Raising a lower bound with T1 and T2 operators, a few at a time: one C–N π bond and one N–H σ bond of the methaniminium ion with the three bonds at N in one plane

The methaniminium ion (CH₄N⁺, SMILES C=[NH2+]), with the three bonds at N in one plane. Bond lengths in Å: C–N 1.26; N–H5 1.02. We keep 4 electrons in 4 atom-centred combinations of RHF/def2-SVP orbitals, and freeze the other 12. They are 1 = sp(N→H5), 2 = s(H5), 3 = p(C), 4 = p(N).

Let a_p and b_p remove an up and a down electron from orbital p, and E_pq = a_p†a_q + b_p†b_q. Then H = Σ h_pq E_pq + ½ Σ (pq|rs) (E_pq E_rs − δ_qr E_ps) is defined by these rounded integrals, with h_pq = h_qp and (pq|rs) = (qp|rs) = (rs|pq). Any others are set to zero. That can drop small repulsion integrals, apart from their mean field, which we add to h. With that and the rounding, this H is only a model of the active space. Energies are in millihartree.
h11 = −2748, h22 = −1883, h33 = −1564, h44 = −2431, h12 = −430, h34 = −133
(11|11) = 950, (11|22) = 533, (11|33) = 336, (11|44) = 711, (22|22) = 791, (22|33) = 240, (22|44) = 405, (33|33) = 627, (33|44) = 357, (44|44) = 722
(12|12) = 19, (13|13) = 2, (14|14) = 71, (24|24) = 5, (34|34) = 6
(11|34) = −19, (22|12) = 35, (22|34) = −4, (33|12) = −3, (33|34) = −7, (44|12) = −14, (44|34) = −11
(13|14) = −7, (14|24) = 2

E₀ is the lowest energy of this finite-basis H for N↑ = 2 up and N↓ = 2 down electrons. Write u_p = a_p†a_p and d_p = b_p†b_p for the occupations. ⟨H⟩ is linear in the moments, the expectation values of normal-ordered products, which make up the reduced density matrices (RDMs). As H is real, we can take the state to be real, so that a product and its adjoint have the same moment. We also average every state over exchanging up and down, so that ⟨d1⟩ = ⟨u1⟩ and so on. Minimizing ⟨H⟩ over all values of the moments that meet a chosen set of necessary conditions is a semidefinite program, and gives a lower bound (the variational 2-RDM method, or bootstrap).

The N-representability conditions that we impose are:
- Sum rules: ⟨(N↑ − 2)X⟩ = ⟨(N↓ − 2)X⟩ = 0, where X is 1, a_p†a_q or b_p†b_q.
- The square O†O has ⟨O†O⟩ ≥ 0 for every real combination O of the operators in a chosen basis, so that their moment matrix ⟨A†B⟩ is positive semidefinite. It has a block for each way of changing N↑ and N↓, up to exchanging them: a†a (with b†b and 1), a†b, aa, ba, a†a†, a†b†, a and a†. Complete blocks give the P (pair), Q (hole pair) and G (particle–hole) conditions.

For a cubic operator O, the three-body terms cancel in the anticommutator {O†, O} = O†O + OO†, which we take as its square. So ⟨{O†, O}⟩ ≥ 0 is one more condition on the same moments (Erdahl). Cubic operators in the basis get blocks of their own, with entries ⟨{A†, B}⟩. The blocks are a†aa (with b†ba) and b†aa, which if complete give the T2 condition, and aaa and baa, which give T1. As in the T2′ condition, block a†aa can also take linear operators L′ and L″, through ⟨(O + L′)†(O + L′) + (O + L″)(O + L″)†⟩ ≥ 0.

This H is small enough to diagonalize, so we do that first. To make a trial state, we take the main kets of the exact lowest state, and optimize and round their amplitudes. This trial state, which we don't normalize, gives an upper bound. In its kets, pq creates the singlet pair a_p†b_q† + a_q†b_p†, and pp creates a_p†b_p†.
ψ = 200|11 44⟩ + 186|11 34⟩ + 176|12 44⟩ + 150|12 34⟩ + 106|22 44⟩ + 77|11 33⟩ + 76|22 34⟩ + 53|12 33⟩ + 24|22 33⟩ + 9|14 23⟩ − 5|33 44⟩ − 4|11 22⟩
Its energy is U ≈ −7107.958, and its correlation energy, counted from the determinant of its most occupied natural orbitals, is 41. The orbitals hold 1.32, 0.68, 0.65 and 1.35 electrons. By the gap we mean U minus the lower bound, and by a gain or loss a rise or fall of the lower bound. We also use E₀ to judge our progress and decide when to stop.

We start with every linear and quadratic operator in the basis. The bound is then −7109.346.

At each step we look for single operators or small groups that would rule out the current minimizer, and shortlist them, mainly by cheap estimates that use ψ. We try each candidate by solving again, and keep the one that raises the bound most per operator. Those that we show or work through are picked afterwards: the winner, and a sample that favours large gains and violations. Choices are made before rounding, and ties or very near ties are broken arbitrarily. Gains, losses and computed bounds follow from the rounded gaps, so a very small gain or loss shows as zero. Moments, matrix entries, weights and other diagnostics are each rounded from unrounded values, so they can disagree in the last digits, or show as zero when small. Numbers are computed in floating point unless they are called proved. Proved bounds are rounded outwards, and the windows between them come from the printed numbers, as do percentages. By the minimizer we mean the optimal moments, taken near their analytic centre if they aren't unique.

The dual solution is a certificate: it writes ⟨H⟩ as the bound plus nonnegative terms, such as weighted squares. A term's slack is its value in ψ, so the slacks add up to the gap and show where the bound, or ψ, falls short. In a tight certificate, an operator's square can therefore have a large weight only if the operator nearly annihilates ψ. A certificate's split into squares isn't unique, so squares that we quote in different places can come from different splits. If a square averages to −v at the minimizer, forcing it up to zero should raise the bound by about kv²/2, where k is its stiffness. A new operator often gains more than that, since it allows other squares too. One extra solve gives the stiffness of every square: 1/k = gᵀ(∇²Φ)⁻¹g, where g is the gradient of that average with respect to the independent moments, and Φ = −μ Σ log det is the interior-point solver's barrier, summed over the blocks and scalar inequalities, at the central path's point with μ = gap/200.

Step 1. The gap is 1.388. We try 22 candidates, and show 7.
Slack in each block or other part of the certificate, leaving out any that rounds to zero: a†a 1.06, a†b 0.18, aa 0.01, ba 0.07, a†a† 0.01, a†b† 0.06.
Terms with most slack, taking at most one from each block: the square of a2†a3 + b2†b3 + 0.94 a1†a4 + 0.94 b1†b4 + … with weight 24 has 0.57; the square of a2†b2 + 0.65 a1†b2 − 0.29 a2†b1 + 0.29 a1†b1 + … with weight 424 has 0.16.
add | lowest eigenvector of the enlarged matrix | eigenvalue −v | eigenvector's square in ψ | k | kv²/2 | gain
b1†a2a1, b3†a4a2, b4†a3a1, b4†a4a2 | 0.8 b1†a2a1 − 0.5 b4†a3a1 + 0.4 b4†a4a2 + 0.07 b3†a4a2 | −0.0014 | 0.00010 | 410000 | 0.40 | 0.379
b1†a2a1, b4†a3a1, b4†a4a2 | 0.9 b1†a2a1 − 0.3 b4†a3a1 + 0.3 b4†a4a2 | −0.0010 | 0.00021 | 580000 | 0.29 | 0.324
b1†a4a1, b2†a3a1, b2†a4a2, b3†a2a1, b3†a4a3 | 0.8 b3†a4a3 − 0.5 b2†a4a2 + 0.3 b3†a2a1 − 0.3 b1†a4a1 + … | −0.0013 | 0.00011 | 560000 | 0.47 | 0.778
b1†a4a1, b3†a4a3 | b3†a4a3 + 0.04 b1†a4a1 | −0.00039 | 0.00025 | 2100000 | 0.16 | 0.135
b3a2a1, b1a3a2 | b3a2a1 + 0.04 b1a3a2 | −0.00039 | 0.00025 | 2100000 | 0.16 | 0.135
b3a3a1, b4a3a1, b4a4a2, b1a4a3 | 0.8 b1a4a3 + 0.5 b4a4a2 − 0.4 b4a3a1 − 0.07 b3a3a1 | −0.0014 | 0.00010 | 410000 | 0.40 | 0.379
b4a3a1, b4a4a2, b1a4a3 | 0.9 b1a4a3 + 0.3 b4a4a2 − 0.3 b4a3a1 | −0.0010 | 0.00021 | 580000 | 0.29 | 0.324
We keep b1†a4a1, b2†a3a1, b2†a4a2, b3†a2a1 and b3†a4a3. To see why b2†a4a2 and b1†a4a1 go together, note that b2†a4a2|12 44⟩ = −b1†a4a1|12 44⟩. So this ket of ψ is annihilated by b2†a4a2 + b1†a4a1. Its square averages to 0.0006 in ψ, against 0.25 for b2†a4a2 alone. The new certificate has b1†a4a1 in the square of b2†a4a2 + 0.87 b1†a4a1 + 0.18 b3†a4a3 + 0.13 b3†a2a1 + …, with weight 371.

Step 2. The gap is 0.610. We try 22 candidates, and show 9.
Slack by part: a†a 0.27, a†b 0.14, ba 0.03, a†b† 0.07, b†aa 0.10.
Terms with most slack: the square of a4†b4 − 0.93 a1†b1 − 0.79 a4†b3 − 0.65 a2†b1 + … with weight 72 has 0.11; the square of u2 + d2 + 0.94 u3 − 1.91 + … with weight 221 has 0.11; the square of b3†a4a3 + 0.73 b3†a2a1 − 0.73 b2†a4a2 − 0.44 b1†a4a1 + … with weight 323 has 0.07.
(a) The minimizer has ⟨u1d3⟩ = 0.2276 (0.2265 in ψ). For A = b3†a2a1, B = b1†a4a2 and C = b2†a4a2,
⟨{A†, A}⟩ = ⟨u3⟩ + ⟨u1u2⟩ − ⟨u1d3⟩ − ⟨u2d3⟩ = 0.00011
⟨{A†, B}⟩ = ⟨a1†b1†b4a3⟩ = 0.0046, ⟨{B†, B}⟩ = ⟨u1⟩ − ⟨u1d2⟩ − ⟨u1d4⟩ + ⟨u2u4⟩ = 0.20
⟨{A†, C}⟩ = ⟨a1†b2†b3a4⟩ = 0.0050, ⟨{B†, C}⟩ = ⟨a1†a2⟩ − ⟨d2a1†a2⟩ − ⟨d4a1†a2⟩ = 0.00, ⟨{C†, C}⟩ = ⟨u2⟩ + ⟨u2u4⟩ − ⟨u2d2⟩ − ⟨u2d4⟩ = 0.25
So O = A − 0.02B − 0.02C has ⟨{O†, O}⟩ = −0.000094, against 0.000063 in ψ.
Adding b1†a4a2 would give the enlarged matrix the lowest eigenvalue −0.00020, whose eigenvector's square has stiffness 3900000, which suggests a gain of 0.078. It gains 0.109.
(b) The minimizer has ⟨u1d3⟩ = 0.2276 (0.2265 in ψ). For A = b3†a2a1, B = b2†a3a2 and C = b2†a4a2,
⟨{A†, A}⟩ = ⟨u3⟩ + ⟨u1u2⟩ − ⟨u1d3⟩ − ⟨u2d3⟩ = 0.000111
⟨{A†, B}⟩ = ⟨a1†b2†b3a3⟩ = −0.0043, ⟨{B†, B}⟩ = ⟨u2⟩ + ⟨u2u3⟩ − ⟨u2d2⟩ − ⟨u2d3⟩ = 0.27
⟨{A†, C}⟩ = ⟨a1†b2†b3a4⟩ = 0.0050, ⟨{B†, C}⟩ = ⟨u2a3†a4⟩ − ⟨d2a3†a4⟩ = 0.005, ⟨{C†, C}⟩ = ⟨u2⟩ + ⟨u2u4⟩ − ⟨u2d2⟩ − ⟨u2d4⟩ = 0.25
So O = A + 0.02B − 0.02C has ⟨{O†, O}⟩ = −0.000057, against 0.000081 in ψ.
Adding b2†a3a2 would give eigenvalue −0.00017 and stiffness 8000000, so we expect 0.12. It gains 0.104.
Gains from other candidates: a4†a2a1, b4†b2a1 and b4†b1a2 → 0.064; b1†a2a1, b3†a3a2 and b4†a4a2 → 0.089; b1†a3a1 → 0.094; b4†a4a3 → 0.053; b4a2a1, b1a3a1 and b1a4a2 → 0.092; b4a2a1, b2a4a1 and b1a4a2 → 0.081; b4a3a1, b3a4a1 and b1a4a3 → 0.089.
We keep b1†a4a2, which takes two electrons from s(H5) and p(N) and puts one into sp(N→H5).

Step 3. The gap is 0.501. We try 22 candidates, and show 8.
The minimizer has ⟨a1†b4†b1a4⟩ = −0.0107 (−0.0087 in ψ; coefficient 142 in ⟨H⟩, counting every term with this moment). For A = b4a2a1, B = b1a4a2 and C = b2a4a1,
⟨{A†, A}⟩ = 1 − ⟨u1⟩ − ⟨u2⟩ − ⟨u4⟩ + ⟨u1u2⟩ + ⟨u1d4⟩ + ⟨u2d4⟩ = 0.0007
⟨{A†, B}⟩ = −⟨a1†b4†b1a4⟩ = 0.0107, ⟨{B†, B}⟩ = 1 − ⟨u1⟩ − ⟨u2⟩ − ⟨u4⟩ + ⟨u1d2⟩ + ⟨u1d4⟩ + ⟨u2u4⟩ = 0.2512
⟨{A†, C}⟩ = ⟨a2†b4†b2a4⟩ = 0.0093, ⟨{B†, C}⟩ = ⟨a1†b2†b1a2⟩ = 0.2614, ⟨{C†, C}⟩ = 1 − ⟨u1⟩ − ⟨u2⟩ − ⟨u4⟩ + ⟨u1u4⟩ + ⟨u1d2⟩ + ⟨u2d4⟩ = 0.2725
So O = A − 0.8B + 0.7C has ⟨{O†, O}⟩ = −0.0019, against 0.0012 in ψ.
Adding b4a2a1, b2a4a1 and b1a4a2 would give eigenvalue −0.00094 and stiffness 490000, so we expect 0.22. They gain 0.078, though none of them helps alone.
Other candidates:
add | eigenvector | −v | in ψ | k | kv²/2 | gain
a4†a2a1, b3†b2a2, b4†b1a2 | 0.9 a4†a2a1 − 0.2 b4†b1a2 − 0.2 b3†b2a2 | −0.00042 | 0.00039 | 710000 | 0.063 | 0.061
b1†a2a1, b4†a3a1, b4†a4a2 | 0.9 b1†a2a1 − 0.3 b4†a3a1 + 0.3 b4†a4a2 | −0.00066 | 0.00038 | 560000 | 0.12 | 0.114
b2†a4a1 | 0.7 b3†a2a1 − 0.4 b2†a4a1 − 0.4 b1†a4a2 + 0.4 b3†a4a3 + … | −0.00084 | 0.00026 | 190000 | 0.067 | 0.086
b2†a4a3, b3†a4a2, b4†a4a2 | b2†a4a3 − 0.022 b3†a4a2 − 0.013 b4†a4a2 | −0.00013 | 0.000092 | 2300000 | 0.019 | 0.013
b4†a4a3 | 0.6 b2†a4a2 − 0.5 b4†a4a3 + 0.5 b1†a4a1 + 0.2 b3†a4a3 + … | −0.00035 | 0.00010 | 660000 | 0.040 | 0.037
b2a2a1, b4a3a2 | b2a2a1 + 0.016 b4a3a2 | −0.00010 | 0.000068 | 2400000 | 0.012 | 0.007
b4a2a1, b1a3a1, b1a4a2 | 0.9 b4a2a1 − 0.2 b1a4a2 + 0.2 b1a3a1 | −0.00042 | 0.00025 | 820000 | 0.072 | 0.077
We keep b2†a4a1, which takes two electrons from sp(N→H5) and p(N) and puts one into s(H5).

Step 4. The gap is 0.415. We try 22 candidates, and show 8.
Terms with most slack: the square of u3 + d3 + 0.83 u2 − 1.95 + … with weight 241 has 0.12; the square of a1†b1 − 0.81 a1†b2 − 0.72 a4†b4 + 0.62 a4†b3 + … with weight 82 has 0.08; the square of a4†b4† + 0.87 a1†b1† + 0.24 a3†b4† + 0.24 a4†b3† + … with weight 73 has 0.025.
The minimizer has ⟨u2d4⟩ = 0.2440 (0.2425 in ψ) and ⟨a2†b3†b2a4⟩ = −0.0045 (−0.0038 in ψ; coefficient 0 in ⟨H⟩). For A = b2†a4a2, B = b1†a4a1, C = b4†a4a3 and D = b2†a3a1,
⟨{A†, A}⟩ = ⟨u2⟩ + ⟨u2u4⟩ − ⟨u2d2⟩ − ⟨u2d4⟩ = 0.25099
⟨{A†, B}⟩ = −⟨a1†b2†b1a2⟩ = −0.26136, ⟨{B†, B}⟩ = ⟨u1⟩ + ⟨u1u4⟩ − ⟨u1d1⟩ − ⟨u1d4⟩ = 0.27256
⟨{A†, C}⟩ = −⟨a2†b3†b2a4⟩ = 0.00451, ⟨{B†, C}⟩ = −⟨a1†b3†b1a4⟩ = −0.00399, ⟨{C†, C}⟩ = ⟨u4⟩ + ⟨u3u4⟩ − ⟨u3d4⟩ − ⟨u4d4⟩ = 0.00071
⟨{A†, D}⟩ = ⟨a1†a3†a4a2⟩ = 0.2163, ⟨{B†, D}⟩ = −⟨a1†b3†b4a2⟩ = −0.2232, ⟨{C†, D}⟩ = ⟨a1†b4†b2a4⟩ = 0.0036, ⟨{D†, D}⟩ = ⟨u2⟩ + ⟨u1u3⟩ − ⟨u1d2⟩ − ⟨u2d3⟩ = 0.199
So O = A + 0.84B − 0.7C − 0.13D has ⟨{O†, O}⟩ = −0.00052, against 0.00019 in ψ.
Adding b4†a4a3 would give eigenvalue −0.00045 and stiffness 670000, so we expect 0.068. It gains 0.034.
Other candidates:
add | eigenvector | −v | in ψ | k | kv²/2 | gain
a4†a2a1, b4†b2a1, b4†b1a2 | 0.7 a4†a2a1 − 0.5 b4†b1a2 + 0.5 b4†b2a1 | −0.00089 | 0.00051 | 320000 | 0.13 | 0.056
b1†a3a1 | 0.7 b1†a4a2 + 0.5 b2†a4a1 − 0.4 b2†a4a2 − 0.2 b1†a3a1 + … | −0.00020 | 0.000038 | 2200000 | 0.044 | 0.083
b1†a3a1, b1†a3a2, b4†a4a3 | 0.6 b4†a4a3 + 0.4 b2†a3a1 + 0.4 b1†a3a1 + 0.3 b1†a3a2 + … | −0.0010 | 0.00005 | 180000 | 0.090 | 0.214
b1†a3a1, b2†a3a2, b4†a4a3 | 0.7 b4†a4a3 + 0.5 b1†a3a1 + 0.4 b2†a3a2 − 0.2 b2†a4a2 + … | −0.0015 | 0.00002 | 370000 | 0.42 | 0.186
b1†a3a2 | 0.6 b1†a4a2 + 0.5 b2†a4a1 − 0.4 b3†a2a1 + 0.2 b1†a3a2 + … | −0.00028 | 0.000041 | 1300000 | 0.051 | 0.095
b4†a2a1 | 0.8 b4†a2a1 + 0.4 b2†a4a1 + 0.3 b1†a4a2 − 0.2 b2†a4a2 + … | −0.00064 | 0.000050 | 580000 | 0.12 | 0.062
b4a2a1, b2a4a1, b1a4a2 | 0.7 b4a2a1 − 0.5 b1a4a2 + 0.5 b2a4a1 | −0.00090 | 0.00037 | 520000 | 0.21 | 0.066
We keep b1†a3a2, which takes two electrons from s(H5) and p(C) and puts one into sp(N→H5).

Step 5. The gap is 0.320. We try 18 candidates, and show 7.
The minimizer has ⟨a1†b4†b1a4⟩ = −0.0101 (−0.0087 in ψ; coefficient 142 in ⟨H⟩). For A = b4a2a1, B = b1a4a2 and C = b2a4a1,
⟨{A†, A}⟩ = 1 − ⟨u1⟩ − ⟨u2⟩ − ⟨u4⟩ + ⟨u1u2⟩ + ⟨u1d4⟩ + ⟨u2d4⟩ = 0.0005
⟨{A†, B}⟩ = −⟨a1†b4†b1a4⟩ = 0.0101, ⟨{B†, B}⟩ = 1 − ⟨u1⟩ − ⟨u2⟩ − ⟨u4⟩ + ⟨u1d2⟩ + ⟨u1d4⟩ + ⟨u2u4⟩ = 0.2518
⟨{A†, C}⟩ = ⟨a2†b4†b2a4⟩ = 0.0091, ⟨{B†, C}⟩ = ⟨a1†b2†b1a2⟩ = 0.2614, ⟨{C†, C}⟩ = 1 − ⟨u1⟩ − ⟨u2⟩ − ⟨u4⟩ + ⟨u1u4⟩ + ⟨u1d2⟩ + ⟨u2d4⟩ = 0.2714
So O = A − 0.8B + 0.7C has ⟨{O†, O}⟩ = −0.0016, against 0.0012 in ψ.
Adding b4a2a1, b2a4a1 and b1a4a2 would give eigenvalue −0.00085 and stiffness 310000, so we expect 0.11. They gain 0.025, though none of them helps alone.
Other candidates:
add | eigenvector | −v | in ψ | k | kv²/2 | gain
b1†a3a1 | 0.5 b3†a2a1 − 0.4 b1†a3a1 − 0.4 b2†a3a1 + 0.4 b1†a4a2 + … | −0.00043 | 0.000013 | 450000 | 0.042 | 0.064
b1†a3a1, b2†a3a2, b4†a4a3 | 0.7 b4†a4a3 + 0.5 b1†a3a1 + 0.4 b2†a3a2 + 0.2 b3†a4a3 + … | −0.0013 | <0.00001 | 230000 | 0.19 | 0.122
b1†a3a1, b4†a4a3 | 0.7 b4†a4a3 + 0.4 b1†a3a1 + 0.4 b2†a3a1 + 0.3 b1†a3a2 + … | −0.00084 | 0.000027 | 180000 | 0.064 | 0.119
b4†a2a1 | 0.7 b4†a2a1 + 0.4 b1†a4a2 + 0.4 b2†a4a1 − 0.3 b3†a2a1 + … | −0.00074 | 0.000003 | 580000 | 0.16 | 0.072
b4†a4a3 | 0.7 b4†a4a3 + 0.6 b3†a4a3 + 0.2 b2†a4a1 + 0.1 b1†a4a2 + … | −0.00040 | 0.000004 | 530000 | 0.042 | 0.037
b3a2a1, b4a2a1, b2a3a1 | 0.8 b3a2a1 + 0.6 b4a2a1 + 0.04 b2a3a1 | −0.00010 | 0.00023 | 640000 | 0.003 | 0.002
We keep b4†a2a1, which takes two electrons from sp(N→H5) and s(H5) and puts one into p(N).

Step 6. The gap is 0.248. We try 22 candidates, and show 7.
Terms with most slack: the square of u3 + d3 + 0.91 u2 − 2.22 + … with weight 257 has 0.12; the square of a1†b2 − 0.8 a1†b1 − 0.53 a2†b1 + 0.41 a2†b2 + … with weight 489 has 0.05.
For A = b3†a2a1, B = b1†a3a2, C = b2†a3a1 and D = b1†a3a1,
⟨{A†, A}⟩ = ⟨u3⟩ + ⟨u1u2⟩ − ⟨u1d3⟩ − ⟨u2d3⟩ = 0.000128
⟨{A†, B}⟩ = ⟨a1†b1†b3a3⟩ = −0.00343, ⟨{B†, B}⟩ = ⟨u1⟩ − ⟨u1d2⟩ − ⟨u1d3⟩ + ⟨u2u3⟩ = 0.2776
⟨{A†, C}⟩ = −⟨a2†b2†b3a3⟩ = 0.00289, ⟨{B†, C}⟩ = −⟨a1†b1†b2a2⟩ = −0.17623, ⟨{C†, C}⟩ = ⟨u2⟩ + ⟨u1u3⟩ − ⟨u1d2⟩ − ⟨u2d3⟩ = 0.1984
⟨{A†, D}⟩ = −⟨a1†b2†b3a3⟩ = 0.00211, ⟨{B†, D}⟩ = −⟨d1a1†a2⟩ + ⟨u3a1†a2⟩ = −0.16968, ⟨{C†, D}⟩ = ⟨a1†a2⟩ − ⟨d1a1†a2⟩ − ⟨d3a1†a2⟩ = −0.00309, ⟨{D†, D}⟩ = ⟨u1⟩ + ⟨u1u3⟩ − ⟨u1d1⟩ − ⟨u1d3⟩ = 0.2517
So O = A − 0.2B − 0.2C − 0.15D has ⟨{O†, O}⟩ = −0.000050, against 0.000034 in ψ.
Adding b1†a3a1 would give eigenvalue −0.00023 and stiffness 380000, so we expect 0.010. It gains 0.025.
Other candidates:
add | eigenvector | −v | in ψ | k | kv²/2 | gain
b1†a3a1, b2†a3a2, b4†a4a3 | 0.7 b4†a4a3 + 0.5 b1†a3a1 + 0.4 b2†a3a2 + 0.08 b2†a4a1 + … | −0.0010 | <0.00001 | 120000 | 0.060 | 0.067
b1†a3a1, b4†a4a3 | 0.7 b4†a4a3 + 0.4 b1†a3a1 + 0.3 b2†a3a1 + 0.3 b1†a3a2 + … | −0.00040 | 0.000019 | 230000 | 0.018 | 0.059
b2†a3a2, b4†a4a3 | 0.6 b4†a4a3 − 0.4 b2†a3a1 − 0.4 b1†a3a2 + 0.3 b2†a3a2 + … | −0.00048 | 0.000003 | 420000 | 0.048 | 0.034
b4†a4a3 | 0.9 b4†a4a3 + 0.2 b2†a4a1 + 0.2 b3†a2a1 + 0.2 b3†a4a3 + … | −0.00011 | 0.000004 | 1700000 | 0.010 | 0.017
b2a2a1, b4a4a1 | b2a2a1 + 0.014 b4a4a1 | −0.000041 | 0.00010 | 2100000 | 0.002 | 0.002
b4a2a1, b2a4a1, b1a4a2 | 0.7 b4a2a1 − 0.5 b1a4a2 + 0.5 b2a4a1 | −0.00059 | 0.00036 | 140000 | 0.024 | 0.014
We keep b1†a3a1 and b4†a4a3. The new certificate has b1†a3a1 in the square of b2†a3a1 − 0.96 b3†a4a3 + 0.85 b1†a3a2 + 0.83 b1†a3a1 + …, with weight 168.

Step 7. The gap is 0.189. We try 7 candidates, and show 2.
Slack by part: a†a 0.141, a†b 0.011, ba 0.028, a†b† 0.004, b†aa 0.005.
For A = b2a2a1 and B = b2a4a3,
⟨{A†, A}⟩ = 1 − ⟨u1⟩ − 2⟨u2⟩ + ⟨u1u2⟩ + ⟨u1d2⟩ + ⟨u2d2⟩ = 0.000071
⟨{A†, B}⟩ = ⟨a1†a2†a4a3⟩ = 0.000283, ⟨{B†, B}⟩ = 1 − ⟨u2⟩ − ⟨u3⟩ − ⟨u4⟩ + ⟨u2d3⟩ + ⟨u2d4⟩ + ⟨u3u4⟩ = 0.00065
So O = A − 0.4B has ⟨{O†, O}⟩ = −0.000051, against 0.0000073 in ψ.
Adding b2a2a1 and b2a4a3 would give eigenvalue −0.000044 and stiffness 9700000, so we expect 0.009. They gain 0.009, though neither helps alone.
Gains from other candidates: b2†a3a2 → 0.008.
We keep b2†a3a2, which takes two electrons from s(H5) and p(C) and puts one into s(H5). Note that (b1†a3a1)†|12 44⟩ = −(b2†a3a2)†|12 44⟩. So this ket of ψ is annihilated by the adjoint of b1†a3a1 + b2†a3a2. Its square averages to 0.0006 in ψ, against 0.25 for b1†a3a1 alone. The new certificate has b2†a3a2 in the square of b2†a3a2 + 0.89 b1†a3a1 + 0.81 b3†a2a1 − 0.42 b2†a3a1 + …, with weight 260.

Step 8. The gap is 0.181. We try 5 candidates, and show 3.
Terms with most slack: the square of u3 + d3 + 0.84 u2 − 2.09 + … with weight 257 has 0.121.
Gains from some candidates: b3†a3a1, b3†a3a2, b3†a4a2 and b4†a3a2 → 0.017; b2a2a1 and b2a4a3 → 0.002; b3a3a1, b3a4a1, b4a4a1 and b3a4a2 → 0.017.
A larger group can help where its members can't. So when progress is slow, we may also add many of a block's operators at once, and repeatedly drop those that the certificate needs least. Of the groups along the way that are small enough for one step (never over 14) and keep over 15% of the gain that the pruning starts with, we take the one that gains most per operator. Blocks that are hardly violated or lack fewer than four operators are left out. A dash means that the operators added gain too little to be worth pruning, or that pruning left no such group. In block a†aa the pruning starts from only 64 of the missing operators.
block | lowest eigenvalue if complete | missing operators | gain from all | group left by pruning | its gain | per operator
a†aa | −0.00067 | 96 | 0.157 | – | – | –
b†aa | −0.00031 | 12 | 0.073 | b1†a2a1, b3†a4a1, b3†a4a2, b4†a3a1, b4†a4a1, b4†a3a2, b4†a4a2 | 0.065 | 0.0093
baa | −0.00031 | 24 | 0.073 | b3a3a1, b4a3a1, b4a4a1, b3a3a2, b4a3a2, b4a4a2, b1a4a3 | 0.065 | 0.0093
We keep b1†a2a1, b3†a4a1, b3†a4a2, b4†a3a1, b4†a4a1, b4†a3a2 and b4†a4a2.

Step 9. The gap is 0.116. We try 6 candidates, and show 5.
Terms with most slack: the square of u2 + d2 + 0.81 a1†a2 − 1.11 + … with weight 155 has 0.059; the square of b3a2 + b2a3 − 0.63 b3a1 − 0.63 b1a3 + … with weight 24 has 0.017.
add | eigenvector | −v | in ψ | k | kv²/2 | gain
b1†a4a3 | 0.8 b1†a4a3 + 0.3 b4†a4a1 + 0.3 b3†a4a2 + 0.3 b3†a4a1 + … | −0.0000084 | 0.000010 | 8200000 | <0.001 | 0.001
b2†a2a1 | 0.6 b2†a2a1 − 0.5 b3†a4a2 − 0.4 b4†a3a2 − 0.4 b4†a4a2 + … | −0.000014 | 0.000018 | 30000000 | 0.003 | 0.004
b2†a4a3 | 0.6 b2†a4a3 − 0.5 b3†a4a2 − 0.4 b4†a4a2 − 0.4 b4†a3a2 + … | −0.0000049 | 0.000018 | 7600000 | <0.001 | 0.001
b3†a3a1 | 0.6 b3†a3a1 + 0.5 b4†a4a1 + 0.3 b4†a4a2 − 0.3 b1†a2a1 + … | −0.000018 | 0.000010 | 17000000 | 0.003 | 0.005
b3†a3a2 | 0.6 b4†a4a2 + 0.5 b3†a3a2 + 0.4 b4†a4a1 + 0.3 b3†a4a2 + … | −0.000013 | 0.000010 | 24000000 | 0.002 | 0.004
We keep b3†a3a1, which takes two electrons from sp(N→H5) and p(C) and puts one into p(C). Note that b3†a3a1|11 34⟩ = −b4†a4a1|11 34⟩. So this ket of ψ is annihilated by b3†a3a1 + b4†a4a1. Its square averages to 0.0006 in ψ, against 0.28 for b3†a3a1 alone. The new certificate has b3†a3a1 in the square of b1†a2a1 − 0.88 b4†a4a1 − 0.85 b3†a3a1 + 0.08 b3†a4a1 + …, with weight 90, and its cross terms with b3†a3a1 supply −13 of the coefficient −48 of ⟨u1a3†a4⟩ in ⟨H⟩.

With 20 operators added, the bound is −7108.069 and the gap is 0.111. We stop here, after trying two more steps and undoing them, because they gain little per operator. The first one's best candidate, b3†a3a2, would gain only 0.001. Adding many operators at once and pruning them gives no better small group.

To judge what completing one block would gain, we can add up kv²/2 over the negative eigenvectors that it would have at the last minimizer:
block | lowest eigenvalue | Σ kv²/2 | gain
a†aa | −0.00046 | 0.052 | 0.087
b†aa | −0.000011 | 0.001 | 0.003
aaa | 0 | 0 | 0.000
baa | −0.000011 | 0.001 | 0.003
Completing every cubic block would leave a gap of 0.024.

A cheaper search takes the candidate with the highest score per operator at each step, without trying the others. Let −v be the lowest eigenvalue that the candidate's block would have at the minimizer, and s the average in ψ of that eigenvector's square. From the same start, each score picks up to 19 operators, and stops sooner if it finds no candidate that fits. These are its picks, and the gap after each:
By the violation v: b1†a2a1, b3†a4a2, b4†a3a1 and b4†a4a2 → 1.009; b1†a4a3 → 0.583; b4†a3a2 → 0.487; b2†a4a3 and b3†a3a1 → 0.289; b3†a4a1 → 0.248; b4†a4a1 → 0.185; b3†a3a2 → 0.162; b3a2a1 and b3a4a3 → 0.151; b2†a2a1 → 0.145; b2a3a1, b1a4a1, b2a4a1 and b2a4a2 → 0.135; b2a3a2 → 0.132.
By the relative violation v/(v + s): b1†a4a1 and b3†a2a1 → 1.327; b3†a4a3 → 1.008; b2†a3a1 → 0.846; b2†a4a2 → 0.610; b1†a3a1 → 0.516; b2†a3a2 → 0.479; b1†a3a2 → 0.425; b4†a2a1 → 0.390; b4†a4a3 → 0.298; b2†a4a1 → 0.189; b1†a4a2 → 0.181; b2a2a1 and b2a4a3 → 0.179; b3a4a1, b3a3a2, b4a3a2 and b4a4a2 → 0.159; b1a4a3 → 0.140.
By their product v²/(v + s): b1†a2a1, b3†a4a2, b4†a3a1 and b4†a4a2 → 1.009; b1†a4a3 → 0.583; b3†a3a2 → 0.511; b3†a4a1 and b4†a3a2 → 0.329; b4†a4a1 → 0.252; b2†a4a3 → 0.172; b1†a3a2, b2†a3a1, b2†a4a2 and b3†a2a1 → 0.157; b2†a3a2 and b4†a4a3 → 0.143; b1†a3a1 and b2†a4a1 → 0.129; b3†a4a3 → 0.117.
By the estimate kv²/2, capped at gap × v/(v + s): b1†a2a1, b4†a3a1 and b4†a4a2 → 1.064; b1†a4a3 → 0.660; b3†a3a2 → 0.598; b3†a4a1, b3†a4a2 and b4†a3a2 → 0.329; b4†a4a1 → 0.252; b3a2a1 and b3a4a3 → 0.195; b2†a4a3 → 0.166; b3†a3a1 → 0.151; b2a3a1, b1a4a1 and b2a4a2 → 0.140; b1a3a2 → 0.134; b2a3a2 and b1a4a2 → 0.118.
The search above, which also tried larger groups, and added many operators at once and pruned them, left 0.116 after 19 operators.

The sum-of-squares certificate for the conditions that we chose, rounded to rational numbers and verified in exact arithmetic, proves E₀ ≥ −7108.070. These are some of its main squares:
weight | operator | slack
609 | b3†a2a1 − 0.36 b2†a4a2 − 0.23 b1†a4a1 + 0.09 b2†a3a2 + … | 0.0003
608 | b1†a2a1 + 0.45 b4†a3a1 + 0.38 b3†a4a1 + 0.22 b4†a4a1 + … | 0.010
305 | b1†a3a1 − 0.7 b4†a2a1 + 0.59 b2†a3a2 + 0.48 b4†a4a3 + … | 0.001
233 | b1†a4a2 − 0.99 b4†a4a3 + 0.71 b2†a4a1 + 0.66 b1†a4a1 + … | 0.001
127 | b4†a4a1 + 0.66 b3†a3a1 + 0.57 b3†a4a2 + 0.41 b4†a3a2 + … | 0.003
48 | b2†a4a2 + 0.93 b1†a4a1 − 0.75 b4†a2a1 + 0.23 b1†a3a2 + … | <0.0001
Note that b3†a4a2|12 44⟩ = −b4†a4a1|11 34⟩. These kets have amplitudes 176 and 186 in ψ, so they cancel in b3†a4a2 + 0.95 b4†a4a1. Its square averages to 0.021 in ψ, against 0.18 for b3†a4a2 alone.

With the trial state, we have proved −7108.070 ≤ E₀ ≤ −7107.958, a window of 0.112, or 0.27% of ψ's correlation energy. Our earlier diagonalization gave E₀ ≈ −7107.966, so the lower bound is off by 0.104 and the upper by 0.008.